Two-electron density-matrix bounds for HSCl⁺ with S–Cl at 2.8 Å, (7e, 6o)

The model geometry is Cs, with these bond lengths in Å: S–Cl 1.95; S–H 1.37. Angle: H–S–Cl 98°. From there S–Cl is set to 2.8 Å, the pieces moving rigidly. H is the Coulomb Hamiltonian of 7 electrons in the 6 natural orbitals of a ²A″ CASSCF/cc-pVDZ solution, with 13 inner orbitals (11 a′, 2 a″) kept full. This finite model is defined by its integrals in double precision, and its lower bounds say nothing about the continuum.

Orbitals (Cs labels; main atomic weights):
1 (a″): Cl 3pπ
2 (a′): σ(S–H); S 3p 57%, H 1s 38%
3 (a′): σ(S–Cl); S 3p 54%, Cl 3p 45%
4 (a″): S 3pπ
5 (a′): σ*(S–Cl); Cl 3p 54%, S 3p 45%
6 (a′): σ*(S–H); H 1s 56%, S 3p 33%

The determinant Φ with occupations |222100⟩ and unpaired spins up lies at −857.1470 hartree. E is H's lowest doublet eigenvalue, in millihartree (mEh) from there, and −E will be called the correlation energy. How closely does each positivity condition bound E, and what does it forbid?

Energy bounds are rounded outwards (lower ones down, upper ones up). The gaps and percentages that follow come from the printed numbers, and are rounded down where marked ≥.

⟨H⟩ is linear in the one- and two-electron density matrices (the moments), so its minimum under conditions that every state obeys is a lower bound, here certified in interval arithmetic. The minimizing moments are called the optimum. With annihilators a, occupations n = a†a and their total N, ⟨B†B⟩ ≥ 0 for any linear combination B of monomials aa (D), a†a† (Q) or a†a (G). For aaa (T1) or a†aa (T2), the three-electron terms cancel in ⟨B†B + BB†⟩ ≥ 0. With S_z = S = 1/2, the sum rules are ⟨X(N↑ − 4)⟩ = ⟨X(N↓ − 3)⟩ = ⟨XS₊⟩ = 0 for X = 1 or a†a. They fix 6 ↑↑, 12 ↑↓ and 3 ↓↓ electron pairs, and 1, 6 and 3 hole pairs. The 500 distinct moments fill blocks of these sizes.
operators | A′ | A″
D, Q, ΔS_z = 0 | 20 | 16
D, Q, ΔS_z = ±1 | 7 | 8
G, ΔS_z = 0 | 40 | 32
G, ΔS_z = ±1 | 20 | 16
T1, ΔS_z = ±1/2 | 44 | 46
T1, ΔS_z = ±3/2 | 8 | 12
T2, ΔS_z = ±1/2 | 156 | 150
T2, ΔS_z = ±3/2 | 44 | 46

H couples Φ by V = 157 mEh to a function with occupations |220120⟩ that lies Δ = 278 above it, so those two alone reach about Δ/2 − √(V² + Δ²/4) = −71. Full CI (102 ²A″ functions) gives a state Ψ with the leading weights |222100⟩ 0.766, |220120⟩ 0.143, |221110⟩ 0.062, |202102⟩ 0.0091, |121210⟩ 0.0086, |211111⟩ 0.0020 and occupations 1.986, 1.972, 1.632, 1.011, 0.371, 0.028. Ψ proves E ≤ −97.8593 and is numerically exact, so a lower bound's gap to that is its own slack. Among cheaper upper bounds, CISD (43 functions) gives −92.5, CISDT (84 functions) gives −94.5 and CISDTQ (101 functions) gives −97.815, with excitations counted by orbital occupations.

In the ladder, Pauli caps each spin orbital at one electron. An eigenvalue is the least value of a condition's mean square over B with coefficients of norm 1, and the last column has those below −10⁻⁵ of the next two conditions, at each optimum.
conditions | E ≥ | gap | gap over −E | seconds | eigenvalues
D | −2989 | 2891.1407 | 2954% | 0.2 | Q −2.5, G −8.9
D+Pauli | −2466 | 2368.1407 | 2420% | 0.2 | Q −1.0, G −4.6
DQ | −301 | 203.1407 | 208% | 0.3 | G −0.70, T1 −0.40
DG | −131.9 | 34.0407 | 35% | 0.4 | Q −0.22, T1 −0.22
DQG | −103.45 | 5.5907 | 5.7% | 0.5 | T1 −0.025, T2 −0.033
DQG+T1 | −99.451 | 1.5917 | 1.6% | 1 | T2 −0.0093
DQG+T2 | −97.9228 | 0.0635 | 0.065% | 4.9 | T1 −0.00006
DQG+T1+T2 | −97.9207 | 0.0614 | 0.063% | 5.8 | –

D alone lets orbital 2 [σ(S–H)] hold 3.47 electrons, and Pauli closes 18% of the D gap.

The D+Pauli optimum violates Q, for example on orbitals 2 [σ(S–H)] and 4 [S 3pπ]. For B = a†₂↑a†₄↑, B†B = (1−n₂↑)(1−n₄↑) = 1 − n₂↑ − n₄↑ + n₂↑n₄↑ has the mean 0.001 in Ψ, but −0.994 in that optimum. In all, Q closes 91% of the D+Pauli gap. Imposing this inequality alone gives E ≥ −2418, or 2.2% of the gain from Q. All of Q on these 2 orbitals gives E ≥ −2080, or 18% of that gain.

The DQ optimum violates G, for example on orbitals 1 [Cl 3pπ] and 6 [σ*(S–H)]. For B = a†₁↑a₆↓, B†B = (1−n₁↑)n₆↓ = n₆↓ − n₁↑n₆↓ has the rounded mean 0.000 in Ψ, but −0.102 in that optimum. In all, G closes 97% of the DQ gap. Imposing this inequality alone gains next to nothing. All of G on these 2 orbitals gains next to nothing.

The DG optimum violates Q, for example on orbital 1 [Cl 3pπ]. For B = a†₁↑a†₁↓, B†B = (1−n₁↑)(1−n₁↓) = 1 − n₁↑ − n₁↓ + n₁↑n₁↓ has the mean 0.001 in Ψ, but −0.094 in that optimum. In all, Q closes 84% of the DG gap. Imposing this inequality alone gives E ≥ −124.2, or 27% of the gain from Q.

The DQG optimum violates T1, for example on orbitals 3 [σ(S–Cl)], 4 [S 3pπ] and 5 [σ*(S–Cl)]. Take B₁ = a₅↓a₅↑a₄↓, B₂ = a₄↓a₃↓a₃↑ and B₃ = a₅↓a₄↓a₃↑ (braces are anticommutators).
rounded mean of | Ψ | DQG
{B₁†, B₁} = n₄↓n₅↑n₅↓ + (1−n₄↓)(1−n₅↑)(1−n₅↓) = 1 − n₄↓ − n₅↑ − n₅↓ + n₄↓n₅↑ + n₄↓n₅↓ + n₅↑n₅↓ | 0.778 | 0.749
{B₂†, B₂} = n₃↑n₃↓n₄↓ + (1−n₃↑)(1−n₃↓)(1−n₄↓) | 0.147 | 0.152
{B₃†, B₃} = n₃↑n₄↓n₅↓ + (1−n₃↑)(1−n₄↓)(1−n₅↓) | 0.016 | 0.036
{B₁†, B₂} = [n₄↓ + (1−n₄↓)]a†₅↑a†₅↓a₃↓a₃↑ = a†₅↑a†₅↓a₃↓a₃↑ | −0.335 | −0.316
{B₁†, B₃} = −[n₄↓n₅↓ − (1−n₄↓)(1−n₅↓)]a†₅↑a₃↑ = (1 − n₄↓ − n₅↓)a†₅↑a₃↑ | −0.101 | −0.099
{B₂†, B₃} = −[n₃↑n₄↓ − (1−n₃↑)(1−n₄↓)]a†₃↓a₅↓ = (1 − n₃↑ − n₄↓)a†₃↓a₅↓ | 0.041 | 0.006
For B = B₁ + 2B₂ + 2B₃, the last column gives ⟨B†B + BB†⟩ = 0.749 + 4×0.152 + 4×0.036 − 4×0.316 − 4×0.099 + 8×0.006 = −0.111, against 0.014 in Ψ. In all, T1 closes 72% of the DQG gap. Imposing this 3×3 block alone gives E ≥ −103.23, or 5.5% of the gain from T1. All of T1 on these 3 orbitals gives E ≥ −102.92, or 13% of that gain.

The DQG optimum violates T2, for example on orbitals 1 [Cl 3pπ], 3 [σ(S–Cl)] and 5 [σ*(S–Cl)]. Take B₁ = a†₁↓a₅↓a₅↑, B₂ = a†₁↓a₃↓a₃↑ and B₃ = a†₁↓a₅↓a₃↑.
rounded mean of | Ψ | DQG
{B₁†, B₁} = (1−n₁↓)n₅↑n₅↓ + n₁↓(1−n₅↑)(1−n₅↓) = n₁↓ − n₁↓n₅↑ − n₁↓n₅↓ + n₅↑n₅↓ | 0.780 | 0.751
{B₂†, B₂} = (1−n₁↓)n₃↑n₃↓ + n₁↓(1−n₃↑)(1−n₃↓) | 0.148 | 0.154
{B₃†, B₃} = (1−n₁↓)n₃↑n₅↓ + n₁↓(1−n₃↑)(1−n₅↓) | 0.017 | 0.032
{B₁†, B₂} = [(1−n₁↓) + n₁↓]a†₅↑a†₅↓a₃↓a₃↑ = a†₅↑a†₅↓a₃↓a₃↑ | −0.335 | −0.316
{B₁†, B₃} = [(1−n₁↓)n₅↓ − n₁↓(1−n₅↓)]a†₅↑a₃↑ = −(n₁↓ − n₅↓)a†₅↑a₃↑ | 0.101 | 0.103
{B₂†, B₃} = [(1−n₁↓)n₃↑ − n₁↓(1−n₃↑)]a†₃↓a₅↓ = −(n₁↓ − n₃↑)a†₃↓a₅↓ | −0.041 | −0.004
For B = B₁ + 2B₂ − 2B₃, the last column gives ⟨B†B + BB†⟩ = 0.751 + 4×0.154 + 4×0.032 − 4×0.316 − 4×0.103 + 8×0.004 = −0.149, against 0.024 in Ψ. In all, T2 closes 99% of the DQG gap. Imposing this 3×3 block alone gives E ≥ −103.19, or 4.7% of the gain from T2. All of T2 on these 3 orbitals gives E ≥ −102.64, or 15% of that gain.

The DQG+T1 optimum violates T2, for example on orbitals 2 [σ(S–H)], 5 [σ*(S–Cl)] and 6 [σ*(S–H)]. Take B₁ = a†₅↑a₂↓a₂↑ and B₂ = a†₅↑a₆↓a₂↑.
rounded mean of | Ψ | DQG+T1
{B₁†, B₁} = n₂↑n₂↓(1−n₅↑) + (1−n₂↑)(1−n₂↓)n₅↑ = n₅↑ + n₂↑n₂↓ − n₂↑n₅↑ − n₂↓n₅↑ | 0.78066 | 0.75061
{B₂†, B₂} = n₂↑(1−n₅↑)n₆↓ + (1−n₂↑)n₅↑(1−n₆↓) | 0.00047 | 0.00031
{B₁†, B₂} = [n₂↑(1−n₅↑) − (1−n₂↑)n₅↑]a†₂↓a₆↓ = (n₂↑ − n₅↑)a†₂↓a₆↓ | 0.01474 | 0.01615
In the last column the cross term's size exceeds the Cauchy–Schwarz limit √(0.75061×0.00031) = 0.01525. For B = B₁ − 39B₂, ⟨B†B + BB†⟩ = 0.75061 + 1521×0.00031 − 78×0.01615 = −0.03758, against 0.34581 in Ψ. In all, T2 closes 96% of the DQG+T1 gap. Imposing this 2×2 block alone gains next to nothing. All of T2 on these 3 orbitals gives E ≥ −99.445, or 0.4% of the gain from T2.

The optima's moments, here and above, are uncertified. In this selection, n with no arrow counts both spins, and S is an orbital's spin.
rounded mean of | Ψ | DQG+T1+T2 | DQG+T1 | DQG | DQ
n₁ | 1.986 | 1.983 | 1.915 | 1.897 | 1.392
n₂ | 1.972 | 1.972 | 1.970 | 1.968 | 1.842
n₃ | 1.632 | 1.632 | 1.642 | 1.638 | 1.497
n₄ | 1.011 | 1.012 | 1.027 | 1.055 | 1.316
n₅ | 0.371 | 0.373 | 0.416 | 0.410 | 0.795
n₆ | 0.028 | 0.028 | 0.029 | 0.031 | 0.159
a†₅↑a†₅↓a₃↓a₃↑ | −0.335 | −0.334 | −0.315 | −0.316 | −0.353
a†₆↑a†₆↓a₂↓a₂↑ | −0.108 | −0.108 | −0.108 | −0.112 | −0.184
a†₅↑a†₅↓a₁↓a₁↑ | −0.029 | −0.029 | −0.035 | −0.041 | 0.047
S₃·S₄ | −0.034 | −0.034 | −0.029 | −0.027 | −0.027
S₄·S₅ | −0.028 | −0.028 | −0.024 | −0.021 | −0.009

So −97.9207 ≤ E ≤ −97.8593. CISD provably holds at least 92.5/103.45 ≥ 89.4% of the correlation energy by DQG, and 92.5/97.9207 ≥ 94.4% by DQG+T1+T2.